Free energy of a sixteen-vertex model on the square lattice

Each edge of the infinite square lattice is empty (0) or carries a bond (1). A vertex has Boltzmann weight 1 with no bond or four bonds; 2 with one bond or two bonds at a right angle; 3 with two bonds in line; and is otherwise forbidden. Bound κ = lim Z^(1/N), where Z sums these weights on a rectangle of N vertices, with the outgoing edges free. The free energy per vertex is −kT ln κ.

Bounds are rounded outwards (lower ones down, upper ones up), and the gaps between them come from the printed numbers.

Let λₙ and μₙ be the growth factors of Z per row on an open strip and on a cylinder, with rows of n vertices. Building Z column by column instead uses a matrix S that is symmetric, because the weights are mirror symmetric. Rayleigh's principle for S, with half of a strip as trial vector, gives κ^(n−m) ≥ λₙ/λₘ for even m < n, and tr Sⁿ gives κⁿ ≤ μₙ for even n (Calkin–Wilf).

Each growth factor is the top eigenvalue of a transfer matrix T, in which a row stands for the n edges that lead to the next. Rows equivalent under spatial symmetry form one class. Entry (i, j) sums the weights of all rows of class j that can follow one of class i. Rows that are forbidden, or that nothing can follow, are left out.

With no vertices a row is one free edge, so λ₀ = 2.
Strip of 1, on 0, 1: T = [8 6; 6 4], so λ₁ = 6 + 2√10 ≈ 12.325.
Strip of 2, on 00, 01, 11: T = [34 44 20; 22 34 14; 20 28 10] has the characteristic factor x³ − 78x² + 76x + 408, so λ₂ ≈ 76.943.
Cylinder of 2, joined both ways round, on 00, 01, 11: T = [18 20 12; 10 18 6; 12 12 10] has the characteristic factor x³ − 46x² + 268x − 232, so μ₂ ≈ 39.337.
Strip of 3, on 000, 001, 010, 011, 101, 111: T = [144 188 78 152 60 64; 94 120 76 118 38 44; 78 152 52 92 64 52; 76 118 46 84 44 38; 60 76 64 88 24 30; 64 88 52 76 30 28] maps (55, 39, 38, 32, 27, 27) to (26428, 18728, 18270, 15432, 12970, 12926), so 12926/27 ≤ λ₃ ≤ 15432/32. Numerically, λ₃ ≈ 480.66.
Cylinder of 3, on 000, 001, 011, 111: T = [76 126 108 32; 42 100 76 28; 36 76 68 18; 32 84 54 28] maps (7, 5, 4, 4) to (1722, 1210, 976, 972), so 1210/5 ≤ μ₃ ≤ 1722/7. Numerically, μ₃ ≈ 243.65.
Strip of 4, on 0000, 0001, 0010, 0011, 0101, 0110, 0111, 1001, 1011, 1111: T = [610 796 668 648 424 292 480 260 416 208; 398 514 536 438 342 240 372 166 280 144; 334 536 514 438 382 174 352 208 332 160; 324 438 438 346 288 204 310 148 230 116; 212 342 382 288 298 148 262 132 222 108; 292 480 348 408 296 106 236 208 320 148; 240 372 352 310 262 118 234 144 224 110; 260 332 416 296 264 208 288 106 188 100; 208 280 332 230 222 160 224 94 154 78; 208 288 320 232 216 148 220 100 156 82] maps (10, 7, 7, 6, 5, 6, 5, 5, 4, 4) to (30304, 21494, 21040, 17786, 14584, 17372, 14572, 15302, 12332, 12248), so 17372/6 ≤ λ₄ ≤ 12332/4. Numerically, λ₄ ≈ 3002.8.
Cylinder of 4, on 0000, 0001, 0011, 0101, 0111, 1111: T = [322 712 624 184 448 112; 178 522 412 174 348 80; 156 412 370 136 276 76; 92 348 272 154 244 60; 112 348 276 122 242 54; 112 320 304 120 216 82] maps (26, 18, 15, 12, 12, 12) to (39476, 27428, 22878, 18232, 18332, 18248), so 39476/26 ≤ μ₄ ≤ 18332/12. Numerically, μ₄ ≈ 1523.3.

Each eigenvalue lies between a Rayleigh quotient and the largest ratio (Tv)ᵢ/vᵢ of a positive vector (Collatz–Wielandt), and what follows uses those enclosures unrounded, or the exact values. The table takes the best m, and gives the least gap so far in ln κ over the estimated entropy, Δ ≈ 1.10 per vertex.
n | m | κ ≥ | κ ≤ | gap/Δ | time
1 | 0 | 6.1622 | – | – | <0.01 s
2 | 0 | 6.2025 | 6.2720 | 1.0% | <0.01 s
3 | 2 | 6.2469 | – | 0.36% | <0.01 s
4 | 2 | 6.24706 | 6.24736 | 0.0044% | <0.01 s
5 | 4 | 6.24720 | – | 0.0023% | <0.01 s
6 | 4 | 6.2472009 | 6.2472031 | 3.2×10⁻⁵% | <0.01 s
7 | 6 | 6.2472015 | – | 2.3×10⁻⁵% | <0.01 s
8 | 6 | 6.247201536 | 6.247201559 | 3.3×10⁻⁷% | <0.01 s

Parity matters here: μ₃^(1/3) = 6.2458 is below κ.

Altogether 1.8321336092 ≤ ln κ ≤ 1.8321336130. With all weights raised to the powers 1 ∓ 0.0002, μ₈ gives κ ≤ 6.246286951 and κ ≤ 6.248116322. As ln κ is convex in that power, chords to κ ≥ 6.247201536 bound its slope, the mean log weight per vertex: 0.732049 ≤ ⟨ln w⟩ ≤ 0.732104. So the entropy has 1.100029 ≤ ln κ − ⟨ln w⟩ ≤ 1.100085.